The head of the 2 ← 0 band of ¹⁶O¹⁹F⁺

For the ³Σ⁻ state of ¹⁶O¹⁹F⁺, with electron spin ignored, let ρ = r/(1.228 Å) > 0 be the scaled bond length and z = 1 − 1/ρ. At rotational quantum number J, in cm⁻¹,

H_J = 1.287(−d²/dρ² + J(J + 1)/ρ²) + V, V = 386000z² − 309000z³ − 409000z⁴ − 1462000z⁵ + 7000000z⁶.

The constant B = 1.287 belongs to the reduced mass 8.6839 u. V was fitted to B3LYP/def2-TZVPP energies from 1.05 to 1.55 Å (rms error 10 cm⁻¹ about its unrounded minimum) and made to keep a single well outside that range; the rounded numbers define H_J.

Its eigenvalues are E(v, J), v = 0, 1, …. The R branch has lines R(J) = E(2, J + 1) − E(0, J). Find a J at which they stop rising and turn back, and prove it. All claims are about this model, not about experiment.

Bounds, including derived ones, are rounded outwards (lower ones down, upper ones up). Widths come from the rounded bounds, not all of which are printed.

An uncertified grid solution has rotational constants B₀ = 1.28057 and B₂ = 1.25428. With m = J + 1 the lines are then near 2756.13 + 2.53485m − 0.02629m², highest at J ≈ 47.2. The centrifugal term −4Dm³, with D = 1.287²/386000 = 4.29×10⁻⁶, moves this to 45.1, and the grid's own lines peak at J = 45. A proof needs opposite signs for

R(45) − R(44) = E(2, 46) − E(2, 45) − E(0, 45) + E(0, 44),
R(46) − R(45) = E(2, 47) − E(2, 46) − E(0, 46) + E(0, 45).

Upper bounds alone decide neither. Sharp lower bounds up to v = 2 need a rough one on v = 3. Sturm's theorem gives V ≥ 268000(z + 0.0007)² − 1 on z < 1. This Kratzer potential has the exact levels 268000·1.0007²·(1 − g/n²) − 1, with g = 268000/1.287 = 208236.208 and n = v + ½ + √(g + (J + ½)²). Hence E(3, 44) ≥ 6539 (n = 461.993684), E(3, 45) ≥ 6651 (n = 462.091821), E(3, 46) ≥ 6764 (n = 462.192117) and E(3, 47) ≥ 6880 (n = 462.294571).

At J = 46, the 3 functions ρ^(538.8 + k) exp(−530ρ), k = 0, 1, 2, have Ritz values θ = 3450.79, 4811.63, 6151.09, rounded up. The residuals (H − θᵢ)φᵢ of the Ritz vectors have the Gram matrix

G ≈ [505.8, −123.1, 49.34; −123.1, 2155, −513.9; 49.34, −513.9, 5265].

The distances to 6764 are d = 3313, 1952, 612.9. Lehmann's lower bounds are the eigenvalues of the matrix form of Temple's formula,

θᵢδᵢⱼ − Gᵢⱼ/√(dᵢdⱼ) ≈ [3450.63, 0.05, −0.03; 0.05, 4810.52, 0.47; −0.03, 0.47, 6142.50],

namely E(0, 46) ≥ 3450.63, E(1, 46) ≥ 4810.51 and E(2, 46) ≥ 6142.49.

The table's first two rows take their upper bounds from ρ^538.8 to ρ^540.8, times exp(−530ρ), and each later row adds one power at either end. Widths of enclosures are relative to 2B = 2.574, the spacing of lines near the band's origin. Bounds that are not printed are kept to 6 decimals. Lehmann's times leave out optimizing the Kratzer potential and the exponents.

lower bounds | width of E(0, 46) | width of E(2, 46) | R(45) − R(44) | R(46) − R(45) | time
Kratzer | 4490% | 20300% | [−638, 639] | [−637, 638] | 200 ms
Lehmann, 3 functions | 6.2% | 334% | [−9, 9] | [−9, 9] | 30 ms
Lehmann, 5 functions | 0.0042% | 327% | [−9, 9] | [−9, 9] | 30 ms
Lehmann, 7 functions | 3.9×10⁻⁵% | 0.49% | [0.006, 0.031] | [−0.054, −0.026] | 30 ms
Lehmann, 9 functions | 3.9×10⁻⁵% | 0.034% | [0.0183, 0.0200] | [−0.0404, −0.0384] | 40 ms
Lehmann, 11 functions | 3.9×10⁻⁵% | 0.00031% | [0.019170, 0.019188] | [−0.039352, −0.039333] | 50 ms

Both signs are first decided with 7 functions. The last row gives

J | E(0, J) | E(2, J + 1) | R(J)
44 | [3220.838550, 3220.838551] | [6036.056061, 6036.056069] | [2815.217510, 2815.217519]
45 | [3334.525128, 3334.525129] | [6149.761818, 6149.761826] | [2815.236689, 2815.236698]
46 | [3450.666255, 3450.666256] | [6265.863602, 6265.863611] | [2815.197346, 2815.197356]

So the R branch of ¹⁶O¹⁹F⁺ turns back at J = 45, about 59.1 cm⁻¹ above the band's origin. The rigid estimate 47.2 is 2 lines too late, and the corrected one, 45.1, names the right line.

Gaps and ratios use the printed bounds unless stated. Intermediate decimals and uncertified values are each rounded from full precision.